The occupation of π₅ in triplet CH₂CHCHC(CH₂)CH₂ from energy bounds alone

C₆H₈ is the planar all-trans zigzag CH₂–CH–CH–C(CH₂)–CH₂, numbered 1 to 5 in that order, with C6 on C4. Its chain bonds lie in the yz plane at ±30° to +y, with the even atoms towards +z, and all its angles are 120°. It has C1–C2 = 1.37, C2–C3 = 1.42, C3–C4 = 1.46, C4–C5 = 1.41, C4–C6 = 1.42 and C–H = 1.09 Å. Ĥ is the Coulomb Hamiltonian of 6 π electrons (38 more are frozen) in 6 orbitals: π₁² π₂² π₃¹ π₄¹ of Hartree–Fock (ROHF) in cc-pVDZ, and the 2 virtual π combinations closest to the STO-3G space. Its rounded integrals define a finite-basis problem, not the continuum one. Energies are in mEh, with totals counted from E(ROHF) = −231.766 Eh. The spin-averaged Fock levels are π₁ −459 (32% on C4), π₂ −372 (34% on C1), π₃ −104 (62% on C6), π₄ −99 (56% on C3), π₅ 288 and π₆ 409 (34% on C4). Percentages are uncertified weights of orbitals on atoms and, below, of vectors in excitations i → a of the ROHF determinant (only the largest are listed).

ψ is the lowest of 189 ³A′ states (in Cs), and A is the occupation of π₅, the number of electrons in that orbital. Operators are projected on these states. Enclose ⟨A⟩ in ψ from the concavity of the lowest energy of Ĥ + λA, using a sharp floor under the second level and these trial states, found anew at each λ in fixed orbitals: Ritz vectors in the Hartree–Fock determinant's Krylov spaces. Bounds are rounded outwards. Widths are taken from the printed bounds; other table entries, intermediate steps and diagnostics use unrounded values.

As exceptions, the worked example's bounds on ⟨A⟩, its δ, each λ* and ratios quoted in the text come from the printed numbers. The Ritz bound U is rounded up, and Temple's L down.

The ROHF value is 0. A's spectrum lies between A₋ = 0 and A₊ = 2. With ψ as a trial state, the lowest ³A′ level of Ĥ + λA obeys E₀(λ) ≤ E₀(0) + λ⟨A⟩. So ⟨A⟩ is enclosed by a Ritz bound U ≥ E₀(0) and Temple's L = E − σ²/(β − E) ≤ E₀(±λ), where E and σ are a trial state's mean energy and spread. β is the second level (at λ = 0, 50% π₂ → π₄) rounded down, and is proved by an untimed Cholesky factorization after lifting the lowest state. λ is in mEh.

Krylov 6 (6 functions) has U = −66.061. At λ = 50, L = −61.8955 − 7.8293²/(98 + 61.8955) ≈ −62.279, so ⟨A⟩ ≥ (−62.279 + 66.061)/50 ≈ 0.075. At λ = −50, L = −71.2717 − 11.934²/(56 + 71.2717) ≈ −72.391, so ⟨A⟩ ≤ (−66.061 + 72.391)/50 ≈ 0.127.
λ | E | σ | β | L | ⟨A⟩
−200 | −98.601 | 30.5 | −43 | −115.354 | ≤ 0.247
−100 | −77.959 | 15.9 | 27 | −80.356 | ≤ 0.143
−50 | −71.272 | 11.9 | 56 | −72.391 | ≤ 0.127
−20 | −68.000 | 10.4 | 71 | −68.771 | ≤ 0.136
−10 | −67.009 | 9.91 | 75 | −67.700 | ≤ 0.164
0 | −66.062 | 9.49 | 80 | −66.679 | –
10 | −65.156 | 9.11 | 84 | −65.713 | ≥ 0.034
20 | −64.289 | 8.76 | 88 | −64.793 | ≥ 0.063
50 | −61.895 | 7.83 | 98 | −62.279 | ≥ 0.075
100 | −58.484 | 6.65 | 112 | −58.744 | ≥ 0.073
200 | −53.215 | 5.15 | 129 | −53.361 | ≥ 0.063

Summed over excited states, the uncertified curvature −E₀″(0) is χ = 2×0.0664²/146 (50% π₂ → π₄) + 2×0.117²/490 (40% π₂ → π₅) + 2×0.113²/553 (20% π₁ → π₅) + 2×0.0947²/628 (16% π₁ → π₅) + … ≈ 0.000432. If the uncertainty δ = U − L(0) = 0.618 and χ stayed constant, ±λ would give a width of 2δ/λ + χλ, which is least, 0.046, at λ* = √(1.236/0.000432) ≈ 53. Of the actual 0.052, rounding aside, about 44% comes from the errors of L, 43% from curvature and the rest from the error of U. Upper bounds E cannot replace L: doing so at λ = ±5 would claim [0.09157, 0.09364], and miss the true 0.09408.

For each trial space, trying round λ in a range set by λ*, the excitation gap and A's spread, and with the width in units of 0.0941, the distance from ROHF's 0 to the uncertified true 0.0941:
trial | dimension | ms each | δ | λ* | best λ tried | lower | upper | width
ROHF | 1 | <0.1 | 500 | 1500 | 1000, −50 | A₋ | A₊ | 21
Krylov 2 | 2 | 0.2 | 49 | 480 | 1000, −100 | A₋ | 1.0 | 11
Krylov 4 | 4 | 0.3 | 2.1 | 99 | 100, −50 | 0.06 | 0.17 | 1.2
Krylov 6 | 6 | 0.4 | 0.62 | 53 | ±50 | 0.075 | 0.127 | 0.55
Krylov 8 | 8 | 0.5 | 0.041 | 14 | 20, −10 | 0.088 | 0.101 | 0.14
Krylov 12 | 12 | 0.7 | 0.00055 | 1.6 | ±2 | 0.0933 | 0.0948 | 0.016

From Krylov 6 to Krylov 12, δ shrinks 1100-fold and the width 35-fold. The largest changes of occupation from ROHF are π₁ −0.061, π₂ −0.095, π₄ +0.003, π₅ +0.094 and π₆ +0.058 (uncertified).

Varying C4–C6, with new orbitals but λ kept near its best value above, Krylov 12 gives:
C4–C6 | ROHF value | β − U | δ | λ | lower | upper
1.20 Å | 0 | 151 | 0.0012 | ±2 | 0.0816 | 0.0837
1.42 Å | 0 | 146 | 0.00055 | ±2 | 0.0933 | 0.0948
1.60 Å | 0 | 134 | 0.00045 | ±2 | 0.0985 | 0.0999
1.70 Å | 0 | 129 | 0.00014 | ±1 | 0.09971 | 0.10044

So ⟨A⟩ rises at each step up to 1.60 Å.